Bounds on ground-state correlations in the t–J model on a chain with four-rings and four sites per cell at n = 5/8

Spin-½ electrons move on an infinite one-dimensional lattice with sites A, B, C and D in each cell, and the operators c are projected so that no site is doubly occupied. Each cell's bonds, with the far end's cell offset in brackets, are of four types:
  α: A–D, B–D
  β: C–D
  γ: A–A(1), B–B(1)
  δ: D–D(1)
Coordination numbers are 3 for A and B, 1 for C, and 5 for D.

  H = Σ_bonds [−t T_ij + J(S_i·S_j − (1/4) n_i n_j)],

with T_ij = Σ_σ (c†_iσ c_jσ + h.c.), n_i = n_i↑ + n_i↓ and S_i the spin at i. Here t = 1 and J = 0.3. There are n = 5/8 electrons per site, or 5/2 per cell, and e is the ground-state energy per site. What can be proved about ⟨S(D0)·S(D1)⟩ and ⟨n(D0) n(D1)⟩ and about other local means, in any ground state averaged over the translations and point symmetries of H? Sites are named by position, so B1 is site B of cell 1.

Bounds and proved ranges are rounded outwards (lower ends down, upper ends up), and a tiny safety margin can shift even round values. Percentages and ratios come from the printed numbers.

Averaging also over spin rotations changes none of the means bounded here. The state's expectation values (moments) have the given density, and obey four more kinds of constraint. Minimizing and maximizing a mean over all symmetric moments that do so is a semidefinite program, whose dual certifies the range.

Positivity: ⟨O†O⟩ ≥ 0 for every O on one bond, and for all linear combinations of the following. Operators are taken from windows: those of radius 0 to 3, counted in bonds, around the sites A0 D0 hold 2, 8, 16 and 24 sites. The largest supplies c_i. That of radius 1 supplies S_i; n_i; c†_i c_j; c_i c_j; ñ_i c_j; S_i c_j; S_i S_j. Here a pair i, j is a bond; ñ_i = n_i − 2/3. Adjoints and all spin components are included. These involve 579 moments and give e ≥ −0.8382.

Energy: a ground state lies below every trial state. Uncorrelated sites, filled at random, have energy −45/1024. A Fermi sea with one fixed spin direction on each site (a net spin of 0.31 per site) gives e ≤ −0.6567. Matrix-product states of bond dimension 16, 40 and 100 give e ≤ −0.7128, −0.7382 and −0.7499. So the moments' energy is held below −0.7499.

Stationarity: ⟨[H, O]⟩ = 0 for every number-conserving O. A search among O of low degree gave ten independent equations with no new moments, raising the bound to −0.8365. Examples follow. We write S_ij = ½ c†_i σ c_j + h.c. (σ being the Pauli matrices).
O = Σ_σ c†_iσ c_jσ − h.c., with i = D0, j = C0, gives after merging equivalent terms
  −2⟨n(C0)⟩ + 2⟨n(D0)⟩ − 2⟨T(A0,C0)⟩ − 2⟨T(C0,D1)⟩ − 0.15⟨n(A0) T(C0,D0)⟩ + ⟨n(D0) T(A0,C0)⟩ + 0.6⟨S(A0)·S(C0,D0)⟩ − 4⟨S(D0)·S(A0,C0)⟩ + ⟨n(D0) T(C0,D1)⟩ − 0.15⟨n(D1) T(C0,D0)⟩ − 4⟨S(D0)·S(C0,D1)⟩ + 0.6⟨S(D1)·S(C0,D0)⟩ = 0.
From the best trial state's unrounded means these terms are about −1.5803, 1.0935, 0.0073, −0.0138, −0.0537, −0.0503, −0.0149, 0.4338, −0.0419, −0.0477, 0.2708 and −0.0035, with sum −0.0007. Without stationarity, the moments found at the lowest and highest ⟨S(D0)·S(D1)⟩ make it 1.27 and 1.16.
O = Σ_σ c†_iσ c_jσ − h.c., with i = D0, j = A0, gives after merging equivalent terms
  −2⟨n(A0)⟩ + 2⟨n(D0)⟩ − ⟨T(A0,B0)⟩ − ⟨T(A0,C0)⟩ − 0.075⟨n(A0) T(B0,D0)⟩ + 0.5⟨n(D0) T(A0,B0)⟩ + 0.3⟨S(A0)·S(B0,D0)⟩ − 2⟨S(D0)·S(A0,B0)⟩ − 0.075⟨n(C0) T(A0,D0)⟩ + 0.5⟨n(D0) T(A0,C0)⟩ + 0.3⟨S(C0)·S(A0,D0)⟩ − 2⟨S(D0)·S(A0,C0)⟩ − ⟨n(A0) T(D0,A1)⟩ + 0.15⟨n(A1) T(A0,D0)⟩ + 4⟨S(A0)·S(D0,A1)⟩ − 0.6⟨S(A1)·S(A0,D0)⟩ + ⟨n(D0) T(A0,D1)⟩ − 0.15⟨n(D1) T(A0,D0)⟩ − 4⟨S(D0)·S(A0,D1)⟩ + 0.6⟨S(D1)·S(A0,D0)⟩ = 0.
Without stationarity, the moments found at the lowest and highest ⟨S(D0)·S(D1)⟩ make it 0.53 and 0.51.

Stability: the state is a ground state of H − μN for some chemical potential μ, so ⟨O†[H − μN, O]⟩ ≥ 0. This is imposed for linear combinations of one-site operators from the window of radius 1. Since μ is unknown, they have to conserve N. For Hermitian O it is the sum rule ⟨[O, [H, O]]⟩ ≥ 0:
  O = n(D0) gives 2⟨T(A0,D0)⟩ + ⟨T(C0,D0)⟩ + 2⟨T(D0,D1)⟩ ≥ 0;
  O = Sᶻ(D0) gives 0.5⟨T(A0,D0)⟩ − 0.4⟨S(A0)·S(D0)⟩ + 0.25⟨T(C0,D0)⟩ − 0.2⟨S(C0)·S(D0)⟩ + 0.5⟨T(D0,D1)⟩ − 0.4⟨S(D0)·S(D1)⟩ ≥ 0.

The table has the proved ranges as constraints are added, and then as some are weakened again.
constraints | ⟨S(D0)·S(D1)⟩ | ⟨n(D0) n(D1)⟩ | seconds
single bonds and energy | −0.748 to 0.246 | 0.000 to 0.997 | <0.1
positivity and energy | −0.357 to 0.156 | 0.017 to 0.717 | 1
+ stationarity | −0.314 to 0.135 | 0.056 to 0.614 | 1
+ stability | −0.314 to 0.135 | 0.056 to 0.614 | 1
all four, with the mean-field ceiling −0.6567 | −0.395 to 0.180 | 0.001 to 0.779 | 1
no energy ceiling | −0.501 to 0.241 | 0.000 to 1.000 | 1
no energy ceiling and no stability | −0.501 to 0.250 | 0.000 to 1.000 | 1
For ⟨S(D0)·S(D1)⟩, stationarity narrows the range by 12%. With no ceiling it is 1.7 times as wide. For ⟨n(D0) n(D1)⟩, stationarity narrows the range by 20%. With no ceiling it is 1.8 times as wide.

With all constraints, the proved ranges are these, beside uncertified values.
mean | bonds apart | proved range | best trial state | mean field
⟨n(D0)⟩ | 0 | 0.397 to 0.759 | 0.547 | 0.548
⟨n(A0)⟩ | 0 | 0.438 to 0.779 | 0.582 | 0.605
⟨n(C0)⟩ | 0 | 0.343 to 0.960 | 0.790 | 0.742
⟨T(C0,D0)⟩ | 1 | 0.029 to 0.922 | 0.553 | 0.586
⟨T(A0,D0)⟩ | 1 | 0.059 to 0.691 | 0.439 | 0.353
⟨T(A0,A1)⟩ | 1 | 0.289 to 0.706 | 0.508 | 0.514
⟨T(D0,D1)⟩ | 1 | −0.113 to 0.668 | 0.319 | 0.307
⟨S(D0)·S(D1)⟩ | 1 | −0.314 to 0.135 | −0.024 | 0.069
⟨S(A0)·S(D0)⟩ | 1 | −0.270 to 0.105 | −0.054 | 0.075
⟨S(C0)·S(D0)⟩ | 1 | −0.431 to 0.141 | −0.051 | 0.080
⟨S(A0)·S(A1)⟩ | 1 | −0.316 to 0.105 | −0.078 | 0.075
⟨n(D0) n(D1)⟩ | 1 | 0.056 to 0.614 | 0.278 | 0.277
⟨n(A0) n(A1)⟩ | 1 | 0.065 to 0.582 | 0.283 | 0.300
⟨n(C0) n(D0)⟩ | 1 | 0.047 to 0.640 | 0.359 | 0.321
⟨n(A0) n(D0)⟩ | 1 | 0.135 to 0.513 | 0.278 | 0.300
⟨n(D0) n(D2)⟩ | 2 | 0.000 to 0.711 | 0.298 | 0.300

The sign of the spin correlation is left open for ⟨S(D0)·S(D1)⟩, ⟨S(A0)·S(D0)⟩, ⟨S(C0)·S(D0)⟩ and ⟨S(A0)·S(A1)⟩. The ranges exclude none of the mean-field values. The energy itself is known to 12% of the 0.7060 gained over the uncorrelated sites: −0.8365 ≤ e ≤ −0.7499.